Three gravitating masses, 2, 3 and 4

In the 3D continuum (ħ = 1), three particles with masses 2, 3 and 4 have
H = p₁²/4 + p₂²/6 + p₃²/8 − 6/r₁₂ − 8/r₁₃ − 12/r₂₃.
E is the bottom of the spectrum at zero total momentum.

Final and intermediate bounds are rounded outwards (lower ones down, upper ones up), with their coefficients rounded in the safe direction. Gaps come from the printed bounds.

1. Pairs. If the momentum k is conjugate to a separation r, then ak² − g/r is a hydrogen atom, so at least −g²/(4a). A sum of such terms is at least the sum of their minima. If each particle splits its kinetic energy equally among its pairs, they get a = 5/24, 3/16, 7/48, and E ≥ −(36/(5/24) + 64/(3/16) + 144/(7/48))/4 = −39416/105 ≥ −375.4.

2. Pairs at zero total momentum. Each of these momenta is conjugate to its pair's separation, and is squared using p₁ + p₂ + p₃ = 0:
k₁₂ = 0.7p₁ − 0.3p₂, k₁₂² = 0.7p₁² + 0.3p₂² − 0.21p₃²
k₁₃ = 0.8p₁ − p₃/5, k₁₃² = 0.8p₁² − 0.16p₂² + p₃²/5
k₂₃ = 0.56p₂ − 0.44p₃, k₂₃² = −0.2464p₁² + 0.56p₂² + 0.44p₃²
The kinetic energy is at least 0.184k₁₂² + 0.233k₁₃² + 0.265k₂₃², term by term:
p₁²: 0.7·0.184 + 0.8·0.233 − 0.2464·0.265 ≤ 1/4
p₂²: 0.3·0.184 − 0.16·0.233 + 0.56·0.265 ≤ 1/6
p₃²: −0.21·0.184 + 0.2·0.233 + 0.44·0.265 ≤ 1/8
So E ≥ −(36/0.184 + 64/0.233 + 144/0.265)/4 ≥ −253.5.

3. Local energy. The positive ψ = exp(−7.2r₁₂ − 32r₁₃/3 − 144r₂₃/7) cancels every 1/r, and by Barta's inequality E is at least the least value of
Hψ/ψ = −21.6 − 128/3 − 864/7 − 38.4·cos θ₁ − (1728/35)·cos θ₂ − (384/7)·cos θ₃,
where θᵢ is the triangle's angle at i. With unit vectors eᵢ along the opposite sides, taken round the triangle, Σ wᵢ cos θᵢ = w₁w₂w₃(Σ 1/wᵢ² − |Σ eᵢ/wᵢ|²)/2. Dropping the square leaves ((384/7)·(1728/35)/38.4 + (384/7)·38.4/(1728/35) + (1728/35)·38.4/(384/7))/2 = 271504/3675. So E ≥ −261.6.

4. A trial state. Any state's mean energy bounds E from above. Put r₁₂ = x + y, r₁₃ = x + z, r₂₃ = y + z, with volume r₁₂r₁₃r₂₃ dx dy dz. For the weight exp(−αx − βy − γz), let Π = αβγ. In units of 1/Π³, the overlap (the integral of 1) is 2(α + β + γ)(αβ + αγ + βγ) − 4Π, and the integral of 1/r₁₂ is 2α²β² + (α + β + γ)Π. By parts, ψ = e^(−F) has ⟨p²⟩ = ⟨∇²F⟩/2. Take ψ = exp(−3r₁₂/2 − 2r₁₃ − 7r₂₃/2).
ψ² has (α, β, γ) = (7, 10, 11), Π = 770 and overlap 2·28·257 − 4·770 = 11312. 1/r₁₂ gives 2·70² + 21560 = 31360, 1/r₁₃ gives 2·77² + 21560 = 33418 and 1/r₂₃ gives 2·110² + 21560 = 45760.
Then p₁² gives (3/2)·31360 + 2·33418 = 113876, p₂² gives (3/2)·31360 + (7/2)·45760 = 207200 and p₃² gives 2·33418 + (7/2)·45760 = 226996. The kinetic energy is (1/4)·113876 + (1/6)·207200 + (1/8)·226996 = 548261/6 and the net attraction is 6·31360 + 8·33418 + 12·45760 = 1004624.
Multiplying the exponents by λ gives ⟨H⟩ ≤ 8.0779λ² − 88.810λ. At λ ≈ 5.497, E ≤ −88.810²/(4·8.0779) ≤ −244.0.

Result: −253.5 ≤ E ≤ −244.0. Relative to the trial state's total binding, 244.0, the gaps are 53.9% (equal shares), 3.9% (tuned shares) and 7.2% (local energy). A large basis gives −244.4 (uncertified), 9.1 above the lower bound and 0.4 below the upper.

Since ⟨k²⟩ ≥ ⟨1/r⟩², step 2 also shows that the true ground state has Σ a(⟨1/r⟩ − g/(2a))² ≤ 253.5 − 244.0 = 9.5. Hence
⟨1/r₁₂⟩ lies within √(9.5/0.184) of 6/(2·0.184), so between 9.1 and 23.5; the trial state has 15.2.
⟨1/r₁₃⟩ lies within √(9.5/0.233) of 8/(2·0.233), so between 10.7 and 23.6; the trial state has 16.2.
⟨1/r₂₃⟩ lies within √(9.5/0.265) of 12/(2·0.265), so between 16.6 and 28.7; the trial state has 22.2.

Second case. Three particles with masses 2, 3 and 4 have
H = p₁²/4 + p₂²/6 + p₃²/8 − 1/r₁₂ − 1/r₁₃ − 1/r₂₃.

1. Pairs. If each particle splits its kinetic energy equally among its pairs, they get a = 5/24, 3/16, 7/48, and E ≥ −(1/(5/24) + 1/(3/16) + 1/(7/48))/4 = −446/105 ≥ −4.248.

2. Pairs at zero total momentum.
k₁₂ = 0.6p₁ − 0.4p₂, k₁₂² = 0.6p₁² + 0.4p₂² − 0.24p₃²
k₁₃ = 5p₁/8 − 3p₃/8, k₁₃² = 5p₁²/8 − 15p₂²/64 + 3p₃²/8
k₂₃ = 0.56p₂ − 0.44p₃, k₂₃² = −0.2464p₁² + 0.56p₂² + 0.44p₃²
The kinetic energy is at least 0.254k₁₂² + 0.241k₁₃² + 0.217k₂₃², term by term:
p₁²: 0.6·0.254 + (5/8)·0.241 − 0.2464·0.217 ≤ 1/4
p₂²: 0.4·0.254 − (15/64)·0.241 + 0.56·0.217 ≤ 1/6
p₃²: −0.24·0.254 + (3/8)·0.241 + 0.44·0.217 ≤ 1/8
So E ≥ −(1/0.254 + 1/0.241 + 1/0.217)/4 ≥ −3.174.

3. Local energy. The positive ψ = exp(−1.2r₁₂ − 4r₁₃/3 − 12r₂₃/7) cancels every 1/r, and by Barta's inequality E is at least the least value of
Hψ/ψ = −0.6 − 2/3 − 6/7 − 0.8·cos θ₁ − (24/35)·cos θ₂ − (4/7)·cos θ₃,
where θᵢ is the triangle's angle at i. Dropping the square leaves (0.8·(24/35)/(4/7) + 0.8·(4/7)/(24/35) + (24/35)·(4/7)/0.8)/2 = 3889/3675. So E ≥ −3.183.

4. A trial state. Take ψ = exp(−2r₁₂ − 5r₁₃/2 − 3r₂₃).
ψ² has (α, β, γ) = (9, 10, 11), Π = 990 and overlap 2·30·299 − 4·990 = 13980. 1/r₁₂ gives 2·90² + 29700 = 45900, 1/r₁₃ gives 2·99² + 29700 = 49302 and 1/r₂₃ gives 2·110² + 29700 = 53900.
Then p₁² gives 2·45900 + (5/2)·49302 = 215055, p₂² gives 2·45900 + 3·53900 = 253500 and p₃² gives (5/2)·49302 + 3·53900 = 284955. The kinetic energy is (1/4)·215055 + (1/6)·253500 + (1/8)·284955 = 1053065/8 and the net attraction is 45900 + 49302 + 53900 = 149102.
Multiplying the exponents by λ gives ⟨H⟩ ≤ 9.4159λ² − 10.665λ. At λ ≈ 0.5663, E ≤ −10.665²/(4·9.4159) ≤ −3.019.

Result: −3.174 ≤ E ≤ −3.019. Relative to the trial state's total binding, 3.019, the gaps are 40.7% (equal shares), 5.1% (tuned shares) and 5.4% (local energy). A large basis gives −3.024 (uncertified).

Since ⟨k²⟩ ≥ ⟨1/r⟩², step 2 also shows that the true ground state has Σ a(⟨1/r⟩ − g/(2a))² ≤ 3.174 − 3.019 = 0.155. Hence
⟨1/r₁₂⟩ lies within √(0.155/0.254) of 1/(2·0.254), so between 1.18 and 2.75; the trial state has 1.86.
⟨1/r₁₃⟩ lies within √(0.155/0.241) of 1/(2·0.241), so between 1.27 and 2.88; the trial state has 2.00.
⟨1/r₂₃⟩ lies within √(0.155/0.217) of 1/(2·0.217), so between 1.45 and 3.15; the trial state has 2.18.

Third case. Three particles with masses 2, 3 and 4 have
H = p₁²/4 + p₂²/6 + p₃²/8 − 1/r₁₂ − 2/r₁₃ − 2/r₂₃.

1. Pairs. If each particle splits its kinetic energy equally among its pairs, they get a = 5/24, 3/16, 7/48, and E ≥ −(1/(5/24) + 4/(3/16) + 4/(7/48))/4 = −1406/105 ≥ −13.391.

2. Pairs at zero total momentum.
k₁₂ = 0.6p₁ − 0.4p₂, k₁₂² = 0.6p₁² + 0.4p₂² − 0.24p₃²
k₁₃ = 3p₁/4 − p₃/4, k₁₃² = 3p₁²/4 − 3p₂²/16 + p₃²/4
k₂₃ = 5p₂/8 − 3p₃/8, k₂₃² = −15p₁²/64 + 5p₂²/8 + 3p₃²/8
The kinetic energy is at least 85k₁₂²/528 + 90k₁₃²/319 + 36k₂₃²/145, term by term:
p₁²: 0.6·(85/528) + (3/4)(90/319) − (15/64)(36/145) = 1/4
p₂²: 0.4·(85/528) − (3/16)(90/319) + (5/8)(36/145) = 1/6
p₃²: −0.24·(85/528) + (1/4)(90/319) + (3/8)(36/145) = 1/8
So E ≥ −(1/(85/528) + 4/(90/319) + 4/(36/145))/4 ≥ −9.126.

3. Local energy. The positive ψ = exp(−1.2r₁₂ − 8r₁₃/3 − 24r₂₃/7) cancels every 1/r, and by Barta's inequality E is at least the least value of
Hψ/ψ = −0.6 − 8/3 − 24/7 − 1.6·cos θ₁ − (48/35)·cos θ₂ − (16/7)·cos θ₃,
where θᵢ is the triangle's angle at i. Dropping the square leaves ((16/7)·1.6/(48/35) + (16/7)·(48/35)/1.6 + 1.6·(48/35)/(16/7))/2 = 10264/3675. So E ≥ −9.489.

4. A trial state. Take ψ = exp(−r₁₂ − 2r₁₃ − 5r₂₃/2).
ψ² has (α, β, γ) = (6, 7, 9), Π = 378 and overlap 2·22·159 − 4·378 = 5484. 1/r₁₂ gives 2·42² + 8316 = 11844, 1/r₁₃ gives 2·54² + 8316 = 14148 and 1/r₂₃ gives 2·63² + 8316 = 16254.
Then p₁² gives 11844 + 2·14148 = 40140, p₂² gives 11844 + (5/2)·16254 = 52479 and p₃² gives 2·14148 + (5/2)·16254 = 68931. The kinetic energy is (1/4)·40140 + (1/6)·52479 + (1/8)·68931 = 219183/8 and the net attraction is 11844 + 2·14148 + 2·16254 = 72648.
Multiplying the exponents by λ gives ⟨H⟩ ≤ 4.9960λ² − 13.247λ. At λ ≈ 1.326, E ≤ −13.247²/(4·4.9960) ≤ −8.781.

Result: −9.126 ≤ E ≤ −8.781. Relative to the trial state's total binding, 8.781, the gaps are 52.5% (equal shares), 3.9% (tuned shares) and 8.1% (local energy). A large basis gives −8.793 (uncertified).

Since ⟨k²⟩ ≥ ⟨1/r⟩², step 2 also shows that the true ground state has Σ a(⟨1/r⟩ − g/(2a))² ≤ 9.126 − 8.781 = 0.345. Hence
⟨1/r₁₂⟩ lies within √(0.345/(85/528)) of 1/(2·(85/528)), so between 1.64 and 4.57; the trial state has 2.86.
⟨1/r₁₃⟩ lies within √(0.345/(90/319)) of 2/(2·(90/319)), so between 2.43 and 4.66; the trial state has 3.42.
⟨1/r₂₃⟩ lies within √(0.345/(36/145)) of 2/(2·(36/145)), so between 2.84 and 5.21; the trial state has 3.93.